The best shape of cluster for the t–J model on the simple hexagonal lattice at n = 2/3

Spin-½ electrons move on an infinite three-dimensional lattice, and the operators c are projected so that no site is doubly occupied. The bond vectors, in the lattice basis, are of two types:
  α: (1,0,0), (0,1,0), (1,1,0), with t = 1, J = 0.4
  β (between layers): (0,0,1), with t = 0.5, J = 0.1
Each site has eight bonds.

  H = Σ_bonds [−t T_ij + J(S_i·S_j − (1/4) n_i n_j)],

with T_ij = Σ_σ (c†_iσ c_jσ + h.c.), n_i = n_i↑ + n_i↓ and S_i the spin at i. There are n = 2/3 electrons per site, and e is the ground-state energy per site.

Which of these clusters of six sites gives the highest lower bound on e? Sites are named by position, so 100 is the site at (1,0,0).
  (a) 000 001 002 003 004 010
  (b) 000 001 002 003 010 120
  (c) 002 010 011 012 013 022
  (d) 010 011 100 101 110 220
  (e) 011 101 110 111 112 221
  (f) 000 001 010 020 110 220
  (g) 000 001 010 020 110 120
  (h) 000 001 010 100 110 120
  (i) 001 010 011 021 111 121

Bounds are rounded outwards (lower ones down, upper ones up). Gaps come from the printed numbers.

Averaging a ground state over the lattice's symmetries keeps its energy and gives equivalent terms equal means. So if a cluster operator h has the same total coefficient, for each type of term, as one cell of H − μ Σ n_i, then e − (2/3)μ = ⟨h⟩, which is at least the lowest level λ of h over all sectors of particle number and Sᶻ. Each bound has its own best μ, and a cluster's means refer to a mixture of the lowest states of h with the right density. A cell has three α bonds and one β bond, so with the sites numbered as listed, equal weights are:
cluster | bonds | shape | weight of a bond (α, β) | of a site
(a) | α 16, β 12 23 34 45 | path | 3, 1/4 | 1/6
(b) | α 15 56, β 12 23 34 | path | 3/2, 1/3 | 1/6
(c) | α 14 46, β 23 34 45 | tree | 3/2, 1/3 | 1/6
(d) | α 15 35 56, β 12 34 | tree | 1, 1/2 | 1/6
(e) | α 14 24 46, β 34 45 | star | 1, 1/2 | 1/6
(f) | α 13 15 34 35 56, β 12 | triangle, three dangling sites | 3/5, 1 | 1/6
(g) | α 13 15 34 35 36 46 56, β 12 | three triangles, one dangling site | 3/7, 1 | 1/6
(h) | α 13 14 15 35 36 45 56, β 12 | three triangles, one dangling site | 3/7, 1 | 1/6
(i) | α 13 15 34 35 36 46 56, β 23 | three triangles, one dangling site | 3/7, 1 | 1/6

Upper bounds come from trial states. Uncorrelated sites, filled at random, have energy −13/90. A Fermi sea with one fixed spin direction on each site (a net spin of 0.33 per site) gives e ≤ −0.8267. Separate rods holding 7/12 of the bonds, in matrix-product states of bond dimension 120, give e ≤ −1.1361. A gap is the distance from a lower bound to −1.1361, relative to the energy −13/90 + 1.1361 ≈ 0.9917 gained over the uncorrelated sites.

Each bound is at its best μ. N lists the particle numbers in one optimal mixture, with uncertified probabilities.
cluster | equal weights | optimized weights | gap | N | seconds
(a) | −3.2395 | −2.6780 | 155% | 3 (0.074), 4 (0.851), 5 (0.075) | 0.4
(b) | −2.7110 | −2.5149 | 139% | 3 (0.348), 4 (0.296), 5 (0.353), others (0.003) | 0.2
(c) | −2.6337 | −2.4487 | 132% | 2 (0.01), 3 (0.34), 4 (0.28), 5 (0.37) | 0.2
(d) | −2.3703 | −2.2592 | 113% | 4 | 0.1
(e) | −2.2520 | −2.0625 | 93% | 4 | 0.1
(f) | −2.2492 | −2.1583 | 103% | 4 | 0.2
(g) | −2.1012 | −1.9539 | 82% | 3 (0.115), 4 (0.770), 5 (0.115) | 0.3
(h) | −2.0973 | −1.9258 | 80% | 3 (0.08), 4 (0.84), 5 (0.08) | 0.2
(i) | −2.0394 | −1.8469 | 72% | 4 | 0.2

Cluster (i) is best either way. Reweighting helps (a) most, by 0.5615.

The weights of (a), at μ = 3.6, round to
  h = −3 T_16 − 0.4 T_12 − 0.09 T_23 − 0.01 T_34 + 1.2 S_1·S_6 − 0.06 S_1·S_2 + 0.16 S_2·S_3 − 0.3 n_1 n_6 − 0.445 n_1 n_2 + 0.43 n_2 n_3 − 0.01 n_3 n_4 − 1.56 n_1 − 0.11 n_2 − 0.31 n_3 − 1.62 n_6.
With 0, 1, 2, … electrons the lowest levels are about 0.00, −4.61, −5.069, −5.078, −5.078, −5.078, −4.95. The proved minimum gives e ≥ −5.0785 + 3.6 × 2/3 = −2.6785. A separate certificate, not shown, has less rounded coefficients, and its own minimum over all particle numbers gives −2.6780.

The weights of (h), at μ = 1.78, round to
  h = −0.64 T_13 − 0.5 T_14 − 0.41 T_15 − 0.31 T_35 − 0.24 T_36 − 0.47 T_45 − 0.43 T_56 − 0.5 T_12 + 0.31 S_1·S_3 + 0.11 S_1·S_4 + 0.18 S_1·S_5 + 0.01 S_3·S_5 − 0.02 S_3·S_6 + 0.27 S_4·S_5 + 0.34 S_5·S_6 + 0.1 S_1·S_2 + 0.04 n_1 n_3 − 0.06 n_1 n_4 + 0.51 n_1 n_5 + 0.06 n_3 n_5 − 0.17 n_3 n_6 − 0.25 n_4 n_5 − 0.43 n_5 n_6 − 0.025 n_1 n_2 − 1.14 n_1 − 0.08 n_2 − 0.38 n_3 + 0.03 n_4 − 0.45 n_5 + 0.24 n_6.
The levels are about 0.00, −2.00, −2.95, −3.113, −3.114, −3.113, −2.66. The proved minimum gives e ≥ −3.1143 + 1.78 × 2/3 ≥ −1.9277. A separate certificate with less rounded coefficients gives −1.9258.

For (i), at μ = 1.54, h is the sum over rows of the coefficient times the average of the operators.
operators | equal share | mean at equal shares (uncertified) | optimized coefficient, rounded
T_ij on α bonds, total −3:
  T_13, T_34 | 2/7 | 0.43 | −1.33
  T_15, T_46 | 2/7 | 0.57 | −0.28
  T_35, T_36 | 2/7 | 0.51 | −1.2
  T_56 | 1/7 | 0.58 | −0.19
S_i·S_j on α bonds, total 1.2:
  S_1·S_3, S_3·S_4 | 2/7 | −0.10 | 0.76
  S_1·S_5, S_4·S_6 | 2/7 | −0.19 | −0.06
  S_3·S_5, S_3·S_6 | 2/7 | −0.11 | 0.46
  S_5·S_6 | 1/7 | −0.07 | 0.04
n_i n_j on α bonds, total −0.3:
  n_1 n_3, n_3 n_4 | 2/7 | 0.35 | −0.24
  n_1 n_5, n_4 n_6 | 2/7 | 0.34 | −0.28
  n_3 n_5, n_3 n_6 | 2/7 | 0.27 | 0.16
  n_5 n_6 | 1/7 | 0.25 | 0.06
n_i, total −1.54:
  n_1, n_4 | 1/3 | 0.71 | 0.05
  n_2 | 1/6 | 0.87 | −0.04
  n_3 | 1/6 | 0.56 | −0.88
  n_5, n_6 | 1/3 | 0.57 | −0.67
The terms that leave no choice add −0.5 T_23 + 0.1 S_2·S_3 − 0.025 n_2 n_3.
The levels are about 0.00, −2.01, −2.827, −2.871, −2.875, −2.849, −2.36. The proved minimum gives e ≥ −2.8749 + 1.54 × 2/3 ≥ −1.8483. A separate certificate with less rounded coefficients gives −1.8469. Equal weights let ⟨n_2⟩ exceed ⟨n_3⟩ by 0.31, and the optimum brings both to about 0.67.

The gap 0.7108 of (i) splits among the terms of H by the difference of their uncertified means:
term | coefficient per site | mean in the bound | in the best trial state | part of the gap
T_ij on α bonds | −3 | 0.4501 | 0.3008 | 0.448
T_ij on β bonds | −0.5 | 0.4409 | 0.0000 | 0.220
S_i·S_j on α bonds | 1.2 | −0.1180 | −0.0807 | 0.045
Three smaller terms, not listed, make up −0.002.

Two shapes can share H, each adding its own λ. Pairing (i) with (a), (b), (c), (d), (e), (f), (g) or (h) gains nothing at this precision.

Result: −1.8469 ≤ e ≤ −1.1361, a gap of 72%. The lower bound comes from the separate certificate for cluster (i). The best mean-field energy found, −0.8267, is too high by 0.3094 to 1.0202.

With J tripled, the optimized bounds become (a) −3.5306, (b) −3.3367, (c) −3.2613, (d) −2.9427, (e) −2.7008, (f) −2.8075, (g) −2.5858, (h) −2.5423 and (i) −2.4218, so the lead is unchanged.